3-state Potts model on the diamond lattice, with J₁, J₂, J₄, J₅ and J₆

The infinite diamond lattice has sites (0,0,0), (1,1,1), repeated with periods (2,2,0), (2,0,2) and (0,2,2), with metric R² = x² + y² + z². Each site has one of 3 colours s, and H = Σ J δ(sᵢ, sⱼ), counting each pair once, with couplings labelled by symmetry class.

class | R² | example | pairs per site
1 | 3 | (0,0,0) to (1,1,1) | 2
2 | 8 | (0,0,0) to (2,2,0) | 6
4 | 16 | (0,0,0) to (4,0,0) | 3
5 | 19 | (0,0,0) to (3,3,1) | 6
6 | 24 | (0,0,0) to (4,2,2) | 12

Bound the ground-state energy per site, E₀, for (J₁, J₂, J₄, J₅, J₆) = (−5, −5, 4, −1, 1), (8, 1, −1, 2, −3) and (6, 1, 3, −3, 1).

With spatial averages P = ⟨δ(sᵢ, sⱼ)⟩, the energy per site is E = 2J₁P₁ + 6J₂P₂ + 3J₄P₄ + 6J₅P₅ + 12J₆P₆. An inequality that holds in every state of a small cluster can be averaged over all the cluster's symmetry images. That makes it a linear constraint on these moments in any configuration, periodic or not. Below, a, b, c, … are the values on a cluster's sites, in order, and brackets give the classes of their pairs. Each step adds a constraint that the last optimum violates, and minimizes E again. The steps were picked from a wider search, with the final certificate known.

For (−5, −5, 4, −1, 1), E = −10P₁ − 30P₂ + 12P₄ − 6P₅ + 12P₆. Term by term, E ≥ −46 at the moments (P₁, P₂, P₄, P₅, P₆) = (1, 1, 0, 1, 0).
On the triangle a (0,0,0), b (2,2,0), c (−2,0,2) [ab, ac in class 2; bc in 6], weights −1, 1, 1 give ⟨Σ N²⟩ = 3 − 4P₂ + 2P₆ ≥ 1, or L₁ = 1 − 2P₂ + P₆ ≥ 0. Here N is the total weight of the sites of one colour, and 3 integers with a given sum have the least Σ N² when as equal as possible. It was −1 at the last optimum; now linear programming gives E ≥ −34 at (1, 1, 0, 1, 1).
On the right triangle a (0,0,0), b (4,0,0), c (2,2,0) [ac, bc in 2; ab in 4], weights 1, 1, −1 give ⟨Σ N²⟩ = 3 − 4P₂ + 2P₄ ≥ 1, or L₂ = 1 − 2P₂ + P₄ ≥ 0. It was −1; now E ≥ −31 at (1, 1/2, 0, 1, 0).
On (0,0,0), (1,1,1), (4,−2,2) [ab in 1; bc in 5; ac in 6], weights 1, −1, 1 give ⟨Σ N²⟩ = 3 − 2P₁ − 2P₅ + 2P₆ ≥ 1, or L₃ = 1 − P₁ − P₅ + P₆ ≥ 0. It was −1; now E ≥ −25 at (1, 1/2, 0, 0, 0).
On (0,0,0), (2,2,0), (1,1,1) [ac, bc in 1; ab in 2], weights 1, 1, −1 give ⟨Σ N²⟩ = 3 − 4P₁ + 2P₂ ≥ 1, or L₄ = 1 − 2P₁ + P₂ ≥ 0. It was −1/2; now E ≥ −24 at (3/4, 1/2, 0, 1/4, 0).
On the centred triangle a (0,2,−2), b (−2,−2,0), c (0,0,0), d (2,0,2) [ac, bc, cd in 2; ab, ad, bd in 6], weights 1, 1, −1, 1 give ⟨Σ N²⟩ = 4 − 6P₂ + 6P₆ ≥ 1+1, or L₅ = 1 − 3P₂ + 3P₆ ≥ 0. It was −1/2; now E ≥ −70/3 at (5/6, 2/3, 1/3, 1/2, 1/3).
On a (2,0,−2), b (−2,−2,0), c (0,0,0), d (−2,2,0), e (2,0,2) [ac, bc, cd, ce in 2; ae, bd in 4; ab, ad, be, de in 6], weights 1, 1, −2, 1, 1 give ⟨Σ N²⟩ = 8 − 16P₂ + 4P₄ + 8P₆ ≥ 1+1, or L₆ = 3 − 8P₂ + 2P₄ + 4P₆ ≥ 0. It was −1/3; now E ≥ −23 at (7/8, 3/4, 1/2, 5/8, 1/2).
The certificate is E + 23 = 2L₁ + 10L₂ + 6L₃ + 2L₄ + L₆, in which no term is negative. From above, a search of periodic cells suggests colour 1 where x + y − z ≡ 0, 1, 4, 5 mod 16; otherwise colour 2 (8-site cell). Per cell 14 of 16, 36 of 48, 12 of 24, 30 of 48 and 48 of 96 pairs are alike, which matches the optimum, so E₀ = −23.
Relative to the ordering energy (a uniformly random configuration’s energy minus this one’s), −22/3 + 23 = 47/3, the gap went 147%, 70%, 51%, 13%, 6.4%, 2.1%, 0, and dropping one constraint reopens it to 3.2% (L₁), 42% (L₂), 16% (L₃), 3.2% (L₄) or 2.1% (L₆). For general couplings the multipliers are −J₁ − 6J₂ − 6J₄ − 3J₅ − 12J₆ on L₁, (−J₁ − 6J₂ − 9J₅ − 24J₆)/2 on L₂, −6J₅ on L₃, 3J₅ − J₁ on L₄ and (J₁ + 6J₂ + 6J₄ + 9J₅ + 24J₆)/4 on L₆. Varying J₆ alone, the proof holds for 5/6 ≤ J₆ ≤ 7/6. Below 5/6 the structure is beaten by colour 1 everywhere, with moments (1, 1, 1, 1, 1). Above 7/6 it is beaten by colour 1 where x + y − z ≡ 0, 1 mod 6; colour 2 for 2, 3; otherwise colour 3 (6-site cell), with moments (3/4, 1/2, 0, 1/2, 1/4).

For (8, 1, −1, 2, −3), E = 16P₁ + 6P₂ − 3P₄ + 12P₅ − 36P₆. With L₁ to L₆, E ≥ −39 at (0, 0, 1, 0, 1).
On (−4,0,0), (0,0,0), (0,2,2) [bc in 2; ab in 4; ac in 6], weights −1, 1, 1 give ⟨Σ N²⟩ = 3 + 2P₂ − 2P₄ − 2P₆ ≥ 1, or L₇ = 1 + P₂ − P₄ − P₆ ≥ 0. It was −1; now E ≥ −36 at (0, 0, 0, 0, 1).
On (0,0,0), (4,0,0), (2,4,2) [ab in 4; ac, bc in 6], weights 1, 1, −1 give ⟨Σ N²⟩ = 3 + 2P₄ − 4P₆ ≥ 1, or L₈ = 1 + P₄ − 2P₆ ≥ 0. It was −1; now E ≥ −33 at (0, 1, 1, 0, 1).
The certificate is E + 33 = 6L₇ + 3L₈ + 16P₁ + 12P₅ + 24(1 − P₆). Take colour 1 where x ≡ 1 mod 2; otherwise colour 2 (2-site cell). Per cell 0 of 4, 12 of 12, 6 of 6, 0 of 12 and 24 of 24 pairs are alike, which matches the optimum, so E₀ = −33.
Relative to the ordering energy, −5/3 + 33 = 94/3, the gap went 19%, 9.6%, 0, and dropping one constraint reopens it to 19% (L₇) or 9.6% (L₈). For general couplings the multipliers are 6J₂ on L₇, 6J₂ + 3J₄ on L₈, 2J₁ on P₁, 6J₅ on P₅ and −18J₂ − 6J₄ − 12J₆ on (1 − P₆). Varying J₂ alone, the proof holds for 1/2 ≤ J₂ ≤ 7/3.

For (6, 1, 3, −3, 1), E = 12P₁ + 6P₂ + 9P₄ − 18P₅ + 12P₆. With L₁ to L₈, E ≥ −18 at (0, 0, 0, 1, 0).
On (2,−2,0), (0,0,0), (3,1,3) [ab in 2; ac, bc in 5], weights 1, 1, −1 give ⟨Σ N²⟩ = 3 + 2P₂ − 4P₅ ≥ 1, or L₉ = 1 + P₂ − 2P₅ ≥ 0. It was −1; now E ≥ −10 at (0, 1/3, 0, 2/3, 0).
On the tetrahedron a (4,2,−2), b (0,0,0), c (0,4,0), d (4,2,2) [ad, bc in 4; ab, ac, bd, cd in 6], unit weights give ⟨Σ N²⟩ = 4 + 4P₄ + 8P₆ ≥ 4+1+1, or L₁₀ = −1 + 2P₄ + 4P₆ ≥ 0. It was −1; now E ≥ −15/2 at (0, 1/2, 0, 3/4, 1/4).
On (0,0,0), (1,1,1), (3,3,1) [ab in 1; bc in 2; ac in 5], weights 1, 1, −1 give ⟨Σ N²⟩ = 3 + 2P₁ − 2P₂ − 2P₅ ≥ 1, or L₁₁ = 1 + P₁ − P₂ − P₅ ≥ 0. It was −1/4; now E ≥ −7 at (0, 1/3, 0, 2/3, 1/4).
On the tetrahedron a (3,−3,−1), b (0,0,0), c (1,1,1), d (2,0,2) [bc, cd in 1; bd in 2; ab, ad in 5; ac in 6], weights −1, 1, 1, 1 give ⟨Σ N²⟩ = 4 + 4P₁ + 2P₂ − 4P₅ − 2P₆ ≥ 1+1, or L₁₂ = 1 + 2P₁ + P₂ − 2P₅ − P₆ ≥ 0. It was −1/4; now E ≥ −23/4 at (1/8, 5/12, 0, 17/24, 1/4).
On a (2,−2,0), b (0,0,0), c (4,0,0), d (2,2,0), e (3,−1,1), f (1,1,1), g (1,−1,3), k (3,1,3) [ae, bf, ce, df in 1; ab, ac, bd, cd, ef, eg, ek, fg, fk, gk in 2; af, ag, be, bg, cf, ck, de, dk in a further class 3, with R² = 11; ad, bc in 4; ak, bk, cg, dg in 5], weights 1, 1, 1, 1, 1, 1, −1, −1 give ⟨Σ N²⟩ = 8 + 8P₁ + 4P₂ + 4P₄ − 8P₅ ≥ 4+1+1, or L₁₃ = 1 + 4P₁ + 2P₂ + 2P₄ − 4P₅ ≥ 0. It was −1/2; now E ≥ −11/2 at (0, 1/3, 1/2, 2/3, 0).
On a (1,3,−1), b (0,0,0), c (4,0,0), d (2,4,2), e (3,1,3) [ab, ad, ce, de in 3; bc in 4; ac, be in 5; ae, bd, cd in 6], weights −1, 1, 1, 1, −1 give ⟨Σ N²⟩ = 5 + 2P₄ − 4P₅ + 6P₆ − 8P₃ ≥ 1, or 2 + P₄ − 2P₅ + 3P₆ − 4P₃ ≥ 0. On a (1,−1,−1), b (0,0,0), c (−2,2,0), d (1,1,1), e (−2,0,2), f (0,2,2) [ab, bd, df in 1; ad, bc, be, bf, ce, cf, ef in 2; cd, de in 3; ac, ae, af in 5], weights −2, −1, 1, 1, 1, 1 give ⟨Σ N²⟩ = 9 + 4P₁ − 4P₂ − 12P₅ + 4P₃ ≥ 1, or 2 + P₁ − P₂ − 3P₅ + P₃ ≥ 0. Adding these two with weights 1 and 4 cancels P₃ and leaves L₁₄ = 10 + 4P₁ − 4P₂ + P₄ − 14P₅ + 3P₆ ≥ 0. It was −1/6; now E ≥ −60/11 at (0, 7/22, 1/2, 29/44, 0).
On a (0,−2,−2), b (−2,0,−2), c (2,0,−2), d (0,2,−2), e (−2,−2,0), f (2,−2,0), g (−2,2,0), k (2,2,0), l (0,−2,2), m (−2,0,2), o (2,0,2), p (0,2,2), with [ab] for δ(a, b), add these lines, whose means follow the arrows:
  2([ab] + [ac] + [ae] + [af] + [bd] + [be] + [bg] + [cd] + [cf] + [ck] + [dg] + [dk] + [el] + [em] + [fl] + [fo] + [gm] + [gp] + [ko] + [kp] + [lm] + [lo] + [mp] + [op]) → 48P₂
  7([ad] + [al] + [bc] + [bm] + [co] + [dp] + [ef] + [eg] + [fk] + [gk] + [lp] + [mo]) → 84P₄
  10([ag] + [ak] + [am] + [ao] + [bf] + [bk] + [bl] + [bp] + [ce] + [cg] + [cl] + [cp] + [de] + [df] + [dm] + [do] + [eo] + [ep] + [fm] + [fp] + [gl] + [go] + [kl] + [km]) → 240P₆
Over 3¹² states the least sum is 72, so L₁₅ = −6 + 4P₂ + 7P₄ + 20P₆ ≥ 0. It was −27/22; now E ≥ −507/106 at (9/212, 37/106, 22/53, 143/212, 9/106).
On a (1,−1,−1), b (0,0,0), c (−2,2,0), d (−3,1,1), e (−2,0,2), f (0,2,2), g (1,3,3), add:
  2([cd] + [de]) + [ab] + [fg] → 6P₁
  2[ce] → 2P₂
  −([af] + [bg]) − 2([ac] + [ae] + [cg] + [eg]) → −10P₅
  −2([ad] + [dg]) → −4P₆
Over 3⁷ states the least sum is −6, so L₁₆ = 3 + 3P₁ + P₂ − 5P₅ − 2P₆ ≥ 0. It was −7/106; now E ≥ −2673/562 at (109/1124, 207/562, 86/281, 769/1124, 67/562).
The certificate is E + 2673/562 = (129/281)L₉ + (1275/562)L₁₃ + (120/281)L₁₄ + (162/281)L₁₅ + (114/281)L₁₆. Take colour 1 where z ≡ 0 mod 3; colour 2 for 1; otherwise colour 3 (6-site cell). Per cell 0 of 12, 12 of 36, 12 of 18, 24 of 36 and 0 of 72 pairs are alike, and the moments are (0, 1/3, 2/3, 2/3, 0), so −2673/562 ≤ E₀ ≤ −4. The gap, (1275/562)·(1/3) = 425/562, comes from L₁₃ = 1/3. The search did not close it.
Relative to the ordering energy, 7 + 4 = 11, the gap went 127%, 55%, 32%, 27%, 16%, 14%, 13%, 7.1%, 6.9%, and dropping one constraint widens it to 8.1% (L₉), 11% (L₁₃), 8.7% (L₁₄), 13% (L₁₅) or 7.1% (L₁₆). The simpler choice of colour 1 where x + y − z ≡ 1 mod 8; colour 2 for 4; otherwise colour 3 (4-site cell) has moments (1/8, 1/2, 0, 1/8, 1/2), so the certificate's nonzero terms are L₉ = 5/4, L₁₃ = 2, L₁₄ = 33/4, L₁₅ = 6 and L₁₆ = 9/4, and it lies (129/281)·(5/4) + (1275/562)·2 + (120/281)·(33/4) + (162/281)·6 + (114/281)·(9/4) = 14619/1124 above the lower bound.

The searches whose results were kept took 0.7 s.